Effective mass along ∇x from the ground state's density, in a base-centred orthorhombic lattice with space group Amm2

In the infinite continuum, H = −∇² + (∇²√ρ)/√ρ has ground state √ρ, where

ρ = 1 − 0.15 C₁ − 0.4 C₂ − 0.6 C₃
C₁ = cos x
C₂ = cos y cos z
C₃ = cos x cos y sin z

The coordinates are the phases of the reciprocal basis vectors, in which ∇² = ∂x² + 1.5∂y² + 0.5∂z². For small k along ∇x the lowest band is φ|k|². Bound φ = m/m*, which is also a mean-field condensate's superfluid fraction at this density.

Bounds are rounded outwards (lower ones down, upper ones up). Percentages come from the printed numbers.

For periodic u, the state √ρ exp(iκ(x + u)) has energy κ²J, where J = ⟨ρ|∇(x + u)|²⟩ is a mean over the cell. The best u is exact to order κ², so φ = min J. Subdividing the cell proves 0.12 ≤ ρ ≤ 1.88, so φ ≥ 0.12. By Cauchy–Schwarz, any conserved current also gives a lower bound. A uniform one gives φ ≥ 1/⟨1/ρ⟩ ≥ 0.87, and straight streamlines (Leggett) the mean of each line's harmonic mean, φ ≥ 0.93. At fixed x, ρ averages to 1 − 0.15 cos x, so the best u(x) gives the harmonic mean of that, φ ≤ 0.989.

Any u has a residual r = ∇·ρ∇(x + u), and correcting it would lower J by exactly ⟨r (−∇·ρ∇)⁻¹ r⟩. Replacing ρ there by its extremes puts the minimum between J − R/0.12 and J − R/1.88, where R = ⟨r (−∇²)⁻¹ r⟩. These ten waves are needed, with −∇²f = tf:

wave | t | mean square
f₁ = sin x | 1 | 1/2
f₂ = sin x cos y sin z | 3 | 1/8
f₃ = sin x cos y cos z | 3 | 1/8
f₄ = sin x sin 2z | 3 | 1/4
f₅ = sin 2x | 4 | 1/2
f₆ = sin 2x cos y sin z | 6 | 1/8
f₇ = sin 2x cos 2z | 6 | 1/4
f₈ = sin x cos 2y sin 2z | 9 | 1/8
f₉ = sin 2x cos 2y | 10 | 1/4
f₁₀ = sin 2x cos 2y cos 2z | 12 | 1/8

∇x·∇C₁ = −f₁, ∇x·∇C₂ = 0 and ∇x·∇C₃ = −f₂. So u = 0 has r = 0.15 f₁ + 0.6 f₂ and R = 0.15²×(1/2)/1 + 0.6²×(1/8)/3 ≈ 0.02625, giving 0.781 ≤ φ ≤ 0.987, which gains nothing from below. Next vary u in f₁ and f₂.

−∇·(C₁∇f₁) = f₅
−∇·(C₂∇f₁) = f₃
−∇·(C₃∇f₁) = f₆
−∇·(C₁∇f₂) = 2 f₆
−∇·(C₂∇f₂) = (1/2) f₄ + (5/4) f₈
−∇·(C₃∇f₂) = (1/4) f₅ − (3/8) f₇ + (5/8) f₉ − (3/4) f₁₀

With coefficients c₁ and c₂, J = 1 − 0.15 c₁ − 0.15 c₂ + 0.5 c₁² + 0.375 c₂². Near its minimum, u = 0.15 f₁ + 0.2 f₂ has J ≈ 0.9738 and
r = 0.06 f₃ + 0.04 f₄ + 0.0525 f₅ + 0.15 f₆ − 0.045 f₇ + 0.1 f₈ + 0.075 f₉ − 0.09 f₁₀.
Then R ≈ 0.00154 (its largest parts being 30% from f₆, 22% from f₅ and 9.7% from f₃), so 0.960 ≤ φ ≤ 0.973. The best u has the symmetry of ∇x·∇ρ, and all such waves up to a cutoff give:

symmetrized waves in u | J ≤ | φ ≥ | φ ≤ | width/(1 − φ) | time
5 with t ≤ 3 | 0.974 | 0.962 | 0.973 | 39% | 16 ms
13 with t ≤ 7 | 0.9725 | 0.9682 | 0.9722 | 14% | 1 ms
29 with t ≤ 12 | 0.97189 | 0.97132 | 0.97186 | 1.9% | 1 ms
64 with t ≤ 22 | 0.97181 | 0.97165 | 0.97180 | 0.53% | 10 ms
152 with t ≤ 39 | 0.971782 | 0.971766 | 0.971781 | 0.053% | 4 ms
338 with t ≤ 66 | 0.9717787 | 0.9717774 | 0.9717786 | 0.0043% | 35 ms
556 with t ≤ 94 | 0.97177843 | 0.97177824 | 0.97177842 | 0.00064% | 89 ms

So 1.02904116 ≤ m*/m ≤ 1.02904136. Second order in ρ − 1 gives 1 − 0.02625, which is provably too high, by about 7.0% of 1 − φ. Along ∇y, φ lies in [0.9433, 0.9434], so that direction is heavier. Along ∇z, φ lies in [0.9814, 0.9815], so that direction is lighter.

Changing the modulation gives:

ρ | second order | certified φ
1 − 0.075 C₁ − 0.2 C₂ − 0.3 C₃ | 0.9934 | [0.9933, 0.9934]
1 − 0.4 C₂ − 0.6 C₃ | 0.9850 | [0.9841, 0.9842]
1 − 0.15 C₁ − 0.6 C₃ | 0.9738 | [0.9724, 0.9725]
1 − 0.15 C₁ − 0.4 C₂ | 0.9888 | [0.9885, 0.9886]